Density-matrix bounds for HSiNH⁺ as the orbital space grows

The model geometry is linear, with these bond lengths in Å: Si–N 1.51; N–H1 1.01; Si–H2 1.47. H(M) is the Coulomb Hamiltonian of 10 electrons in the 5 highest filled orbitals of restricted Hartree–Fock/cc-pVDZ and the first M − 5 of their MP2 natural virtual orbitals, with 6 inner orbitals (4 a₁, 1 b₁, 1 b₂) kept full. This finite model is defined by its integrals in double precision, and its lower bounds say nothing about the continuum.

Orbitals (C2v labels; main atomic weights; outer means beyond the valence shells):
1 (a₁): σ(Si–N, N–H1); N 2s 65%, H1 1s 11%
2 (a₁): σ(Si–N, N–H, Si–H); N 2p 44%, Si 3s 27%
3 (a₁): σ(Si–N, Si–H2); H2 1s 31%, Si 3p 30%, N 2p 22%
4 (b₁), 5 (b₂): π(Si–N); N 2p 72%, Si 3p 26%
6 (b₁), 7 (b₂): π*(Si–N); Si 3p 64%, N 2p 27%
8 (a₁): σ*(Si–N, Si–H2); Si 3s 48%, N 2p 16%, H2 1s 11%
9 (a₁): σ*(N–H1); H1 1s 60%, N 2s 19%
10 (a₁): σ*(Si–H2); H2 1s 40%, Si 3p 35%, non-valence 13%
11 (a₁): outer σ

E(M) is its lowest singlet eigenvalue, in millihartree (mEh) from the Hartree–Fock determinant Φ, at −344.1769 hartree. How tight are the lower bounds at M = 7, 8, 9, 10 and 11, and does a bound for one space hold in the next?

Energy bounds are rounded outwards (lower ones down, upper ones up), and the tabulated MP2, CCSD and CCSD(T) energies towards E. The gaps and percentages that follow come from the printed numbers.

⟨H⟩ is linear in the one- and two-electron density matrices (the moments), so its minimum under conditions that every state obeys is a lower bound, here certified in interval arithmetic. The minimizing moments are called the optimum. With annihilators a, occupations n = a†a and their total N, ⟨B†B⟩ ≥ 0 for any linear combination B of monomials aa (D), a†a† (Q) or a†a (G). For aaa (T1) or a†aa (T2), the three-electron terms cancel in ⟨B†B + BB†⟩ ≥ 0. The moments are spin-invariant, and obey the sum rules ⟨X(N − 10)⟩ = ⟨XS_z⟩ = 0 for X = 1 or a†a.

The MP2 occupations of orbitals 6 to 11 are 0.055, 0.055, 0.032, 0.017, 0.0081, 0.0074. Full CI gives the trial states Ψ, which are numerically exact.
M | determinants | totally symmetric singlet functions | distinct moments | E ≤
7 | C(7,5)² = 441 | 60 | 209 | −66.397
8 | C(8,5)² = 3,136 | 328 | 352 | −104.958
9 | C(9,5)² = 15,876 | 1,436 | 570 | −134.087
10 | C(10,5)² = 63,504 | 5,180 | 890 | −152.429
11 | C(11,5)² = 213,444 | 16,072 | 1,345 | −162.42

Lower bounds, each with its gap over the correlation energy −E(M) and its seconds (– was not run):
M | DQ | DQG | DQG+T1 | DQG+T1+T2
7 | −236.1 (256%, 0.03) | −68.49 (3.2%, 0.08) | −68.088 (2.5%, 0.2) | −66.952 (0.84%, 0.8)
8 | −589 (461%, 0.09) | −111.48 (6.2%, 0.1) | −109.19 (4.0%, 0.4) | −105.618 (0.63%, 2.1)
9 | −1004 (649%, 0.2) | −152.40 (14%, 0.2) | −141.74 (5.7%, 0.6) | −135.010 (0.69%, 5.3)
10 | −2312 (1417%, 0.5) | −176.7 (16%, 2.4) | −161.95 (6.2%, 2.0) | −153.506 (0.71%, 16)
11 | −2367 (1357%, 1.2) | −193.7 (19%, 1.3) | −176.32 (8.6%, 3.2) | –

At M = 7 (moments are uncertified), the DQG optimum violates T1, for example on orbitals 4, 5 [π(Si–N)] and 6, 7 [π*(Si–N)]. Take B₁ = a₆↑a₅↓a₅↑ and B₂ = a₇↓a₅↑a₄↑ (braces are anticommutators).
rounded mean of | Ψ | DQG
{B₁†, B₁} = n₅↑n₅↓n₆↑ + (1−n₅↑)(1−n₅↓)(1−n₆↑) = 1 − n₅↑ − n₅↓ − n₆↑ + n₅↑n₅↓ + n₅↑n₆↑ + n₅↓n₆↑ | 0.02902 | 0.03208
{B₂†, B₂} = n₄↑n₅↑n₇↓ + (1−n₄↑)(1−n₅↑)(1−n₇↓) | 0.00732 | 0.00678
{B₁†, B₂} = −[n₅↑ + (1−n₅↑)]a†₅↓a†₆↑a₇↓a₄↑ = −a†₅↓a†₆↑a₇↓a₄↑ | −0.01400 | −0.01516
In the last column the cross term's size exceeds the Cauchy–Schwarz limit √(0.03208×0.00678) = 0.01475. For B = B₁ + 2B₂, ⟨B†B + BB†⟩ = 0.03208 + 4×0.00678 − 4×0.01516 = −0.00144, against 0.00230 in Ψ. Alone, this 2×2 block gives E ≥ −68.46, closing 1.4% of the gap.

At M = 7, the DQG optimum violates T2, for example on orbitals 4, 5 [π(Si–N)] and 6, 7 [π*(Si–N)]. Take B₁ = a†₇↓a₆↑a₅↑ and B₂ = a†₅↓a₅↑a₄↑.
rounded mean of | Ψ | DQG
{B₁†, B₁} = n₅↑n₆↑(1−n₇↓) + (1−n₅↑)(1−n₆↑)n₇↓ = n₇↓ + n₅↑n₆↑ − n₅↑n₇↓ − n₆↑n₇↓ | 0.0290 | 0.0319
{B₂†, B₂} = n₄↑n₅↑(1−n₅↓) + (1−n₄↑)(1−n₅↑)n₅↓ | 0.0069 | 0.0065
{B₁†, B₂} = −[n₅↑ + (1−n₅↑)]a†₅↓a†₆↑a₇↓a₄↑ = −a†₅↓a†₆↑a₇↓a₄↑ | −0.0140 | −0.0152
In the last column the cross term's size exceeds the Cauchy–Schwarz limit √(0.0319×0.0065) = 0.0144. For B = B₁ + 2B₂, ⟨B†B + BB†⟩ = 0.0319 + 4×0.0065 − 4×0.0152 = −0.0029, against 0.0006 in Ψ. Alone, this 2×2 block gives E ≥ −68.327, closing 7.8% of the gap.

At M = 8, the DQG optimum violates T1, for example on orbitals 2 [σ(Si–N, N–H, Si–H)], 3 [σ(Si–N, Si–H2)], 4, 5 [π(Si–N)] and 6, 7 [π*(Si–N)]. Take B₁ = a₅↑a₄↑a₃↑, B₂ = a₅↑a₄↑a₂↑, B₃ = a₇↑a₆↑a₂↑ and B₄ = a₇↑a₆↑a₃↑, with {B₁†, B₃} = {B₂†, B₄} = 0.
rounded mean of | Ψ | DQG
{B₁†, B₁} = n₃↑n₄↑n₅↑ + (1−n₃↑)(1−n₄↑)(1−n₅↑) = 1 − n₃↑ − n₄↑ − n₅↑ + n₃↑n₄↑ + n₃↑n₅↑ + n₄↑n₅↑ | 0.9442 | 0.9383
{B₂†, B₂} = n₂↑n₄↑n₅↑ + (1−n₂↑)(1−n₄↑)(1−n₅↑) | 0.9430 | 0.9367
{B₃†, B₃} = n₂↑n₆↑n₇↑ + (1−n₂↑)(1−n₆↑)(1−n₇↑) | 0.0069 | 0.0070
{B₄†, B₄} = n₃↑n₆↑n₇↑ + (1−n₃↑)(1−n₆↑)(1−n₇↑) | 0.0067 | 0.0060
{B₁†, B₂} = [n₄↑n₅↑ − (1−n₄↑)(1−n₅↑)]a†₃↑a₂↑ = −(1 − n₄↑ − n₅↑)a†₃↑a₂↑ | 0.0025 | 0.0039
{B₁†, B₄} = [n₃↑ + (1−n₃↑)]a†₄↑a†₅↑a₇↑a₆↑ = a†₄↑a†₅↑a₇↑a₆↑ | 0.0497 | 0.0551
{B₂†, B₃} = [n₂↑ + (1−n₂↑)]a†₄↑a†₅↑a₇↑a₆↑ = a†₄↑a†₅↑a₇↑a₆↑ | 0.0497 | 0.0551
{B₃†, B₄} = [n₆↑n₇↑ − (1−n₆↑)(1−n₇↑)]a†₂↑a₃↑ = −(1 − n₆↑ − n₇↑)a†₂↑a₃↑ | −0.0025 | −0.0042
For B = B₁ + B₂ − 12B₃ − 14B₄, the last column gives ⟨B†B + BB†⟩ = 0.9383 + 0.9367 + 144×0.0070 + 196×0.0060 + 2×0.0039 − 28×0.0551 − 24×0.0551 − 336×0.0042 = −0.2096, against 0.7746 in Ψ. Alone, this 4×4 block gives E ≥ −111.43, closing 0.8% of the gap.

At M = 8, the DQG optimum violates T2, for example on orbitals 2 [σ(Si–N, N–H, Si–H)], 3 [σ(Si–N, Si–H2)], 4, 5 [π(Si–N)] and 6, 7 [π*(Si–N)]. Take B₁ = a†₆↓a₅↑a₃↑, B₂ = a†₆↓a₅↑a₂↑, B₃ = a†₄↓a₇↑a₃↑ and B₄ = a†₄↓a₇↑a₂↑, with {B₁†, B₄} = {B₂†, B₃} = 0.
rounded mean of | Ψ | DQG
{B₁†, B₁} = n₃↑n₅↑(1−n₆↓) + (1−n₃↑)(1−n₅↑)n₆↓ = n₆↓ + n₃↑n₅↑ − n₃↑n₆↓ − n₅↑n₆↓ | 0.9479 | 0.9428
{B₂†, B₂} = n₂↑n₅↑(1−n₆↓) + (1−n₂↑)(1−n₅↑)n₆↓ | 0.9476 | 0.9427
{B₃†, B₃} = n₃↑(1−n₄↓)n₇↑ + (1−n₃↑)n₄↓(1−n₇↑) | 0.0100 | 0.0097
{B₄†, B₄} = n₂↑(1−n₄↓)n₇↑ + (1−n₂↑)n₄↓(1−n₇↑) | 0.0096 | 0.0090
{B₁†, B₂} = [n₅↑(1−n₆↓) − (1−n₅↑)n₆↓]a†₃↑a₂↑ = (n₅↑ − n₆↓)a†₃↑a₂↑ | 0.0020 | 0.0034
{B₁†, B₃} = −[n₃↑ + (1−n₃↑)]a†₄↓a†₅↑a₇↑a₆↓ = −a†₄↓a†₅↑a₇↑a₆↓ | −0.0763 | −0.0836
{B₂†, B₄} = −[n₂↑ + (1−n₂↑)]a†₄↓a†₅↑a₇↑a₆↓ = −a†₄↓a†₅↑a₇↑a₆↓ | −0.0763 | −0.0836
{B₃†, B₄} = [(1−n₄↓)n₇↑ − n₄↓(1−n₇↑)]a†₃↑a₂↑ = −(n₄↓ − n₇↑)a†₃↑a₂↑ | −0.0019 | −0.0031
For B = B₁ + B₂ + 9B₃ + 10B₄, the last column gives ⟨B†B + BB†⟩ = 0.9428 + 0.9427 + 81×0.0097 + 100×0.0090 + 2×0.0034 − 18×0.0836 − 20×0.0836 − 180×0.0031 = −0.1568, against 0.4281 in Ψ. Alone, this 4×4 block gives E ≥ −111.45, closing 0.5% of the gap.

The best bounds enclose the fall in E at each step. The last two columns name the first trial state that lies below the smaller space's lower bound.
step | at least | at most | undercuts DQG | undercuts DQ
7 → 8 | −66.952 − (−104.958) = 38.006 | −66.397 − (−105.618) = 39.221 | M = 8 | none here
8 → 9 | −105.618 − (−134.087) = 28.469 | −104.958 − (−135.010) = 30.052 | M = 9 | none here
9 → 10 | −135.010 − (−152.429) = 17.419 | −134.087 − (−153.506) = 19.419 | M = 10 | none here
10 → 11 | −153.506 − (−162.42) = 8.914 | −152.429 − (−176.32) = 23.891 | none here | none here
So a bound does not carry over: the best one for M = 7, 8, 9 or 10 is provably false in the next space.

Floating-point approximations, and the side of E(M) on which the bounds put them:
M | MP2 | CCSD | CCSD(T)
7 | −57.5 above | −65.46 above | −65.90 above
8 | −100.7 above | −103.04 above | −103.97 above
9 | −129.6 above | −131.8 above | −132.82 above
10 | −141.8 above | −150.0 above | −151.05 above
11 | −152.0 above | −159.8 above | −160.97 above
With all 31 virtual orbitals, MP2 gives −257.4.